Hydrogen in a hard sphere with a rhombic field and a magnetic field

In atomic units and without spin, H = ½(p + A)² − 1/r + 20(x² − y²), with A = 2(−y, x, 0), in the continuum ball r < 1, with ψ = 0 at its wall. Enclose E, the lowest level with L_z ≡ 1 mod 2 and odd parity in z. Levels are counted within that sector.

Bounds are rounded outwards (lower ones and floors down, upper ones up). Gaps come from the printed numbers.

Split off U = 20(x² − y²) + 2(x² + y²), which is at least −20 in the ball. The rest, including 2L_z, separates, and local energies bound its first levels:
level | orbital (m) | at least | with U = −20
1 | 3d (−1) | 12.96 | −7.04
2 | 3d (1) | 16.96 | −3.04
3 | 5g (−3) | 26.03 | 6.03
4 | 5g (−1) | 30.03 | 10.03
5 | 5g (1) | 34.03 | 14.03
6 | 4d (−1) | 37.31 | 17.31
7 | 5g (3) | 38.03 | 18.03
8 | 4d (1) | 41.31 | 21.31
9 | 7i (−5) | 43.91 | 23.91

Try f = r²(1 − r)Y(2, −1), where Y(ℓ, m) are normalized spherical harmonics with Condon–Shortley signs.
  (x² − y²)Y(2, −1) = r²[−(2/7)Y(2, 1) + (√6/21)Y(4, 1) + (√42/21)Y(4, −3)], and ⟨r²⟩ = 28/55.
  (x² + y²)Y(2, −1) = r²[(4/7)Y(2, −1) − (2√6/21)Y(4, −1)], and ⟨r²⟩ = 28/55.
With ⟨½p²⟩ = 18 and ⟨1/r⟩ = 3/2, E ≤ 18 − 1.5 − 2 + 32/55 ≤ 15.09, and the variance is 159.0. Temple's bound E ≥ ⟨H⟩ − variance/(ρ − ⟨H⟩) needs a floor ρ under level 2 but above ⟨H⟩, and −3.04 is too low.

To raise it, replace U by sU − 20(1 − s), so that every level rises with s. A floor ρ for one level then stays valid at larger s. There, each negative root of (H − ρ)v = μ(H − ρ)²v in a basis gives a floor ρ + 1/μ for one of the levels below (Lehmann). With 336 polynomials, and each s chosen beforehand from their Ritz values:
s | floor used | new floors, from level 1 | seconds, given the matrices
0.1 | 23.91 for level 9 | −5.01, −0.98, 8.09, 12.07, 16.09, 19.34, 20.11, 23.37 | 0.03
0.2 | 23.37 for level 8 | −3.03, 1.10, 10.11, 14.10, 18.15, 21.36, 22.18 | 0.03
0.3 | 21.36 for level 6 | −1.08, 3.19, 12.10, 16.10, 20.21 | 0.03
0.45 | 20.21 for level 5 | 1.76, 6.36, 15.02, 19.07 | 0.03
0.65 | 19.07 for level 4 | 5.44, 10.61, 18.81 | 0.03
1 | 18.81 for level 3 | 11.63, 18.04 | 0.04
With ρ = 18.04 as the floor for level 2, the single function f gives about 15.082 − 159.0/2.958, so E ≥ −39. Four orthogonal functions, each normalized, do better:
function | row of H | row of H² | coefficient
r²(1 − r)Y(2, 1) | 19.082, −2.909, −1.053, 0 | 523.15, −116.48, −117.00, −15.29 | 3
r²(1 − r)Y(2, −1) | −2.909, 15.082, 7.086, 3.345 | −116.48, 386.50, 813.32, 179.39 | 30
r²(1 − r)(r − 7/10)Y(2, −1) | −1.053, 7.086, 44.873, 2.075 | −117.00, 813.32, 3735.38, 248.39 | −7
r⁴(1 − r)Y(4, −3) | 0, 3.345, 2.075, 32.614 | −15.29, 179.39, 248.39, 1988.08 | −1
That mixture has ⟨H⟩ ≈ 12349.765/959 ≈ 12.878, ⟨H²⟩ ≈ 172739.05/959 ≈ 180.12 and variance 14.3, so 10.1 ≤ E ≤ 12.9.

Lehmann's lower bound is Temple's for the best mixture. Here it and Ritz's upper bound use polynomials in r, x, y and z that vanish at the wall, and Δ ≈ 6.41 is the distance to level 2.
degree | functions | Lehmann from 18.04 | Ritz | gap/Δ | seconds, given the matrices
3 | 2 | −17 | 14 | 4.8 | 0.003
4 | 4 | 10.3 | 12.3 | 0.31 | 0.004
5 | 10 | 10.7 | 11.9 | 0.19 | 0.003
6 | 16 | 11.563 | 11.661 | 0.015 | 0.004
7 | 28 | 11.584 | 11.647 | 0.0098 | 0.003
9 | 60 | 11.6382 | 11.6400 | 2.8e-4 | 0.005
11 | 110 | 11.639836 | 11.639855 | 3.0e-6 | 0.009
13 | 182 | 11.639854011 | 11.639854105 | 1.5e-8 | 0.02
The first floor, −3.04, is below E itself.

The best function has ⟨x² − y²⟩ ≈ −0.160 (f has 0) and ⟨x² + y²⟩ ≈ 0.274 (f has 0.291), and its largest weights are 0.7885 on Y(2, −1), 0.1704 on Y(2, 1), 0.0337 on Y(4, −3), 0.0025 on Y(4, 3) and 0.0024 on Y(4, 1) (uncertified).

Scaling the applied fields:
factor | steps in s | level 2's floor before | after | lower | upper
0.1 | 1 | 13.16 | 15.28 | 14.6483 | 14.6484
0.3 | 1 | 9.56 | 15.91 | 14.0034 | 14.0035
0.7 | 3 | 2.36 | 17.14 | 12.6782 | 12.6783
1 | 6 | −3.04 | 18.04 | 11.6398 | 11.6399
1.3 | 8 | −8.44 | 18.89 | 10.5468 | 10.5469